Ising model on the pyrochlore lattice, with J₁, J₂, J₃, J₃′ and h

The infinite pyrochlore lattice has sites (0,0,0), (1,1,0), (1,0,1), (0,1,1), repeated with periods (2,2,0), (2,0,2) and (0,2,2), with metric R² = x² + y² + z². Each site has a spin σ = ±1, and H = Σ J σᵢσⱼ − Σ h σᵢ, counting each pair once, with couplings labelled by symmetry class.

class | R² | example | pairs per site
1 | 2 | (0,0,0) to (1,1,0) | 3
2 | 6 | (0,0,0) to (2,−1,1) | 6
3 | 8 | (0,0,0) to (−2,2,0), no site at its midpoint | 3
3′ | 8 | (0,0,0) to (2,2,0), a site at its midpoint | 3

Bound the ground-state energy per site, E₀, for (J₁, J₂, J₃, J₃′, h) = (−5, 1, 5, 5, 39), (4, −1, 1, 1, 11), (−4, 1, 1, 1, 2), (3, 1, −1, 1, 11) and (5, 5, 3, 2, 74).

With spatial averages M = ⟨σ⟩ and C = ⟨σᵢσⱼ⟩, the energy per site is E = 3J₁C₁ + 6J₂C₂ + 3J₃C₃ + 3J₃′C₃′ − hM. An inequality that holds in every state of a small cluster can be averaged over all the cluster's symmetry images. That makes it a linear constraint on these moments in any configuration, periodic or not. Below, a, b, c, … are the values on a cluster's sites, in order, and brackets give the classes of their pairs. Each step adds a constraint that the last optimum violates, and minimizes E again. The steps were picked from a wider search, with the final certificate known.

For (−5, 1, 5, 5, 39), E = −39M − 15C₁ + 6C₂ + 15C₃ + 15C₃′. Term by term, E ≥ −90 at the moments (M, C₁, C₂, C₃, C₃′) = (1, 1, −1, −1, −1).
On the pair a (0,0,0), b (2,2,0) [in class 3′], L₁ = ⟨(1−a)(1−b)⟩ = 1 − 2M + C₃′ ≥ 0. It was −2 at the last optimum; now linear programming gives E ≥ −60 at (1, 1, −1, −1, 1).
On (0,0,0), (−2,2,0) [in class 3], L₂ = ⟨(1−a)(1−b)⟩ = 1 − 2M + C₃ ≥ 0. It was −2; now E ≥ −51 at (0, 1, −1, −1, −1).
On the straight row a (0,0,0), b (1,1,0), c (2,2,0) [ab, bc in class 1; ac in 3′], ⟨(a−b+c)²⟩ = 3 − 4C₁ + 2C₃′ ≥ 1, as the sum is odd, so L₃ = 1 − 2C₁ + C₃′ ≥ 0. It was −2; now E ≥ −36 at (0, 0, −1, −1, −1).
On (0,0,0), (−2,2,0), (−2,0,2) [all pairs in class 3], (a+b+c)² ≥ 1 gives L₄ = 1 + 3C₃ ≥ 0. It was −2; now E ≥ −34 at (1/3, 1/3, −1, −1/3, −1/3).
On (0,0,0), (2,−1,1) [in class 2], L₅ = ⟨(1−a)(1−b)⟩ = 1 − 2M + C₂ ≥ 0. It was −2/3; now E ≥ −30 at (1/3, 1/3, −1/3, −1/3, −1/3).
On the regular tetrahedron a (0,0,0), b (2,2,0), c (2,0,2), d (0,2,2) [bc, bd, cd in 3; ab, ac, ad in 3′], ⟨(a+b+c+d−1)²⟩ = 5 − 8M + 6C₃ + 6C₃′ ≥ 1, so L₆ = 2 − 4M + 3C₃ + 3C₃′ ≥ 0. It was −4/3; now E ≥ −27 at (1/2, 1/2, 0, 0, 0).
The certificate is E + 27 = (3/4)L₁ + (33/4)L₂ + (15/2)L₃ + 6L₅ + (9/4)L₆, in which no term is negative. From above, a search of periodic cells suggests σ = −1 only at (0,0,0), (1,1,0), (1,0,1), (0,1,1), with periods (4,0,0), (0,4,0), (0,0,4) (16-site cell). Per cell 12 of 48, 48 of 96, 24 of 48 and 24 of 48 pairs are antiparallel, which matches the optimum, so E₀ = −27.
Relative to the ordering energy (a uniformly random configuration’s energy minus this one’s), 27, the gap went 233%, 122%, 89%, 33%, 26%, 11%, 0, and dropping one constraint reopens it to 3.7% (L₁), 41% (L₂), 28% (L₃), 22% (L₅) or 11% (L₆). For general couplings the multipliers are (3J₁ − 36J₂ − 18J₃ + 6J₃′ + 3h)/8 on L₁, (6J₃ + 3h − 9J₁ − 36J₂ − 18J₃′)/8 on L₂, −3J₁/2 on L₃, 6J₂ on L₅ and (3J₁ + 12J₂ + 6J₃ + 6J₃′ − h)/8 on L₆. Varying h alone, the proof holds for 37 ≤ h ≤ 57. Above 57 the structure is beaten by σ = +1 everywhere, with moments (1, 1, 1, 1, 1).

For (4, −1, 1, 1, 11), E = −11M + 12C₁ − 6C₂ + 3C₃ + 3C₃′. With L₁ to L₆, E ≥ −47/2 at (1/2, −1, 1, 0, 0).
On (0,0,0), (1,1,0) [in class 1], L₇ = ⟨(1−a)(1−b)⟩ = 1 − 2M + C₁ ≥ 0. It was −1; now E ≥ −20 at (0, −1, 1, −1/3, −1/3).
On (0,0,0), (1,1,0), (2,−1,1) [ab in 1; ac, bc in 2], (a+b−c)² ≥ 1 gives L₈ = 1 + C₁ − 2C₂ ≥ 0. It was −2; now E ≥ −14 at (0, −1, 0, −1/3, −1/3).
On (0,0,0), (1,1,0), (1,0,1) [all pairs in class 1], (a+b+c)² ≥ 1 gives L₉ = 1 + 3C₁ ≥ 0. It was −2; now E ≥ −31/3 at (1/3, −1/3, 1/3, −1/3, 1/9).
On the regular tetrahedron a (0,0,0), b (1,1,0), c (1,0,1), d (0,1,1) [all pairs in class 1], ⟨(a+b+c+d−1)²⟩ = 5 − 8M + 12C₁ ≥ 1, so L₁₀ = 1 − 2M + 3C₁ ≥ 0. It was −2/3; now E ≥ −17/2 at (1/2, 0, 1/2, 0, 0).
The certificate is E + 17/2 = (3/8)L₁ + (3/8)L₂ + (7/8)L₆ + 3L₈ + 3L₁₀. Take σ = −1 only at (0,0,0), (3,2,1), (1,3,2), (2,1,3), with periods (4,0,0), (0,4,0), (0,0,4) (16-site cell). Per cell 24 of 48, 24 of 96, 24 of 48 and 24 of 48 pairs are antiparallel, which matches the optimum, so E₀ = −17/2.
Relative to the ordering energy, 17/2, the gap went 176%, 135%, 65%, 22%, 0, and dropping one constraint reopens it to 18% (L₆), 41% (L₈) or 22% (L₁₀). Dropping just L₁ or L₂ costs nothing. As C₁ = −(1/4)L₁ − (1/4)L₂ + (1/12)L₆ + (1/3)L₁₀, any configuration within ε of E₀ has −(2/3)ε ≤ C₁ ≤ (1/9)ε.

For (−4, 1, 1, 1, 2), E = −2M − 12C₁ + 6C₂ + 3C₃ + 3C₃′. With L₁ to L₁₀, E ≥ −16 at (0, 1, −1, −1/3, 1).
On (−1,−1,0), (0,0,0), (1,0,1) [ab, bc in 1; ac in 2], (a−b+c)² ≥ 1 gives L₁₁ = 1 − 2C₁ + C₂ ≥ 0. It was −2; now E ≥ −9 at (−1/2, 0, −1, −1/3, −1).
On (0,0,0), (2,2,0), (2,0,2) [bc in 3; ab, ac in 3′], (a+b+c)² ≥ 1 gives L₁₂ = 1 + C₃ + 2C₃′ ≥ 0. It was −4/3; now E ≥ −8 at (0, 1/3, −1/3, −1/3, −1/3).
The certificate is E + 8 = (1/4)L₄ + (1/2)L₆ + 6L₁₁ + (3/4)L₁₂. Take σ = −1 only where y ≡ 0, 1 mod 4 (8-site cell). Per cell 8 of 24, 32 of 48, 16 of 24 and 16 of 24 pairs are antiparallel, which matches the optimum, so E₀ = −8.
Relative to the ordering energy, 8, the gap went 100%, 13%, 0, and dropping one constraint reopens it to 6.3% (L₄), 8.3% (L₆), 100% (L₁₁) or 13% (L₁₂). The simpler choice of σ = +1 everywhere has moments (1, 1, 1, 1, 1), so the certificate's nonzero terms are L₄ = 4, L₆ = 4 and L₁₂ = 4, and it lies (1/4)·4 + (1/2)·4 + (3/4)·4 = 6 above the lower bound.

For (3, 1, −1, 1, 11), E = −11M + 9C₁ + 6C₂ − 3C₃ + 3C₃′. With L₁ to L₁₂, E ≥ −15 at (0, −1/3, −1, 1, −1).
On (2,2,0), (1,0,1), (3,1,2) [all pairs in class 2], (a+b+c)² ≥ 1 gives L₁₃ = 1 + 3C₂ ≥ 0. It was −2; now E ≥ −11 at (0, −1/3, −1/3, 1, −1).
On the octahedron a (2,1,−1), b (1,2,−1), c (0,0,0), d (2,2,0), e (1,0,1), f (0,1,1) [ab, ad, bd, ce, cf, ef in 1; ac, ae, bc, bf, de, df in 2; af, be, cd in 3′], ⟨(a+b+c+d+e+f−1)²⟩ = 7 − 12M + 12C₁ + 12C₂ + 6C₃′ ≥ 1, so L₁₄ = 1 − 2M + 2C₁ + 2C₂ + C₃′ ≥ 0. It was −4/3; now E ≥ −17/2 at (1/2, 0, 0, 1, 0).
On a (2,1,−1), b (1,2,−1), c (0,0,0), d (1,1,0), e (2,2,0), f (1,0,1), g (0,1,1) [ab, ad, ae, bd, be, cd, cf, cg, de, df, dg, fg in 1; ac, af, bc, bg, ef, eg in 2; ag, bf, ce in 3′], ⟨(a+b+c+d+e+f+g−2)²⟩ = 11 − 28M + 24C₁ + 12C₂ + 6C₃′ ≥ 1, so L₁₅ = 5 − 14M + 12C₁ + 6C₂ + 3C₃′ ≥ 0. It was −2; now E ≥ −37/5 at (2/5, 1/5, −1/5, 1, −1/5).
On (2,−2,0), (0,0,0), (1,0,1) [bc in 1; ac in 2; ab in 3], (a−b+c)² ≥ 1 gives L₁₆ = 1 − C₁ + C₂ − C₃ ≥ 0. It was −2/5; now E ≥ −29/4 at (1/4, 0, 0, 1, −1/2).
The certificate is E + 29/4 = (3/16)L₁ + (15/16)L₁₄ + (5/8)L₁₅ + (3/8)L₁₆ + (21/8)(1 − C₃). Take σ = −1 only at (0,0,0), (1,1,0), (−2,2,0), (−1,3,0), (0,1,1), (2,3,1), (0,−2,2), (−2,0,2), (3,1,2), (1,3,2), (0,−1,3), (2,1,3), with periods (4,4,0), (4,0,4), (0,4,4) (32-site cell). Per cell 48 of 96, 96 of 192, 0 of 96 and 72 of 96 pairs are antiparallel, which matches the optimum, so E₀ = −29/4.
Relative to the ordering energy, 29/4, the gap went 107%, 52%, 17%, 2.1%, 0, and dropping one constraint reopens it to 1.1% (L₁), 8.4% (L₁₄), 17% (L₁₅) or 2.1% (L₁₆). The simpler choice of σ = −1 only at (0,0,0), (1,1,0), (0,4,0), with periods (2,0,2), (0,2,2), (2,2,−4) (8-site cell) has moments (1/4, −1/6, −1/6, 1, 1/2), so the certificate's nonzero terms are L₁ = 1 and L₁₄ = 1/3, and it lies (3/16)·1 + (15/16)·(1/3) = 1/2 above the lower bound.

For (5, 5, 3, 2, 74), E = −74M + 15C₁ + 30C₂ + 9C₃ + 6C₃′. With L₁ to L₁₆, E ≥ −106/3 at (1/3, 1/9, −1/3, −1/3, 1/9).
On a (1,1,0), b (2,2,0), c (1,0,1), d (0,1,1), e (3,2,1), f (2,3,1), g (2,0,2), k (3,1,2), l (0,2,2), m (1,3,2), add these lines, whose means follow the arrows:
  −4(c + d + e + f + g + k + l + m) − 6(a + b) → −44M
  2ab + ac + ad + be + bf + cg + dl + ek + fm → 10C₁
  ae + af + ag + al + bc + bd + bk + bm + ck + cl + dg + dm + eg + em + fk + fl → 16C₂
  ak + am + bg + bl + ce + df + gl + km → 8C₃
Over 2¹⁰ states the least sum is −18, so L₁₇ = 9 − 22M + 5C₁ + 8C₂ + 4C₃ ≥ 0. It was −16/9; now E ≥ −461/14 at (11/28, 3/14, −3/14, 1/14, −3/14).
On a (2,1,−1), b (0,0,0), c (2,2,0), d (1,0,1), e (0,1,1) [ac, bd, be, de in 1; ab, ad, cd, ce in 2; ae, bc in 3′], ⟨(a+b+c+d+e−2)²⟩ = 9 − 20M + 8C₁ + 8C₂ + 4C₃′ ≥ 1, so L₁₈ = 2 − 5M + 2C₁ + 2C₂ + C₃′ ≥ 0. It was −5/28; now E ≥ −422/13 at (1/3, 29/117, −1/3, −7/117, −19/117).
On the sites of L₁₅, ⟨(a+b+c−d+e+f+g−2)²⟩ = 11 − 20M + 12C₂ + 6C₃′ ≥ 1, so L₁₉ = 5 − 10M + 6C₂ + 3C₃′ ≥ 0. It was −32/39; now E ≥ −505/16 at (1/2, 1/4, 0, 3/16, 0).
On the sites of L₁₄, ⟨(a+b+c+d+e+f−3)²⟩ = 15 − 36M + 12C₁ + 12C₂ + 6C₃′ ≥ 1, so L₂₀ = 7 − 18M + 6C₁ + 6C₂ + 3C₃′ ≥ 0. It was −1/2; now E ≥ −94/3 at (1/3, 1/9, −1/3, 1/9, 1/9).
The certificate is E + 94/3 = (1/8)L₁₄ + (9/4)L₁₇ + (11/8)L₁₉ + (7/12)L₂₀. Take σ = −1 only where z ≡ 0 mod 3 (12-site cell). Per cell 16 of 36, 48 of 72, 16 of 36 and 16 of 36 pairs are antiparallel, which matches the optimum, so E₀ = −94/3.
Relative to the ordering energy, 94/3, the gap went 13%, 5.1%, 3.6%, 0.73%, 0, and dropping one constraint reopens it to 13% (L₁₇), 3.6% (L₁₉) or 0.73% (L₂₀). Dropping just L₁₄ costs nothing. For general couplings the multipliers are 6J₂ − 6J₃ − 6J₃′ on L₅, (8J₁ + 24J₂ − J₃ − 4J₃′ − 2h)/8 on L₁₄, 3J₃/4 on L₁₇, (5J₃ + 8J₃′ − 4J₁)/8 on L₁₉ and (2J₁ − 12J₂ − 7J₃ + 2J₃′ + h)/12 on L₂₀. Varying h alone, the proof holds for 67 ≤ h ≤ 149/2.

The searches whose results were kept took 1 s.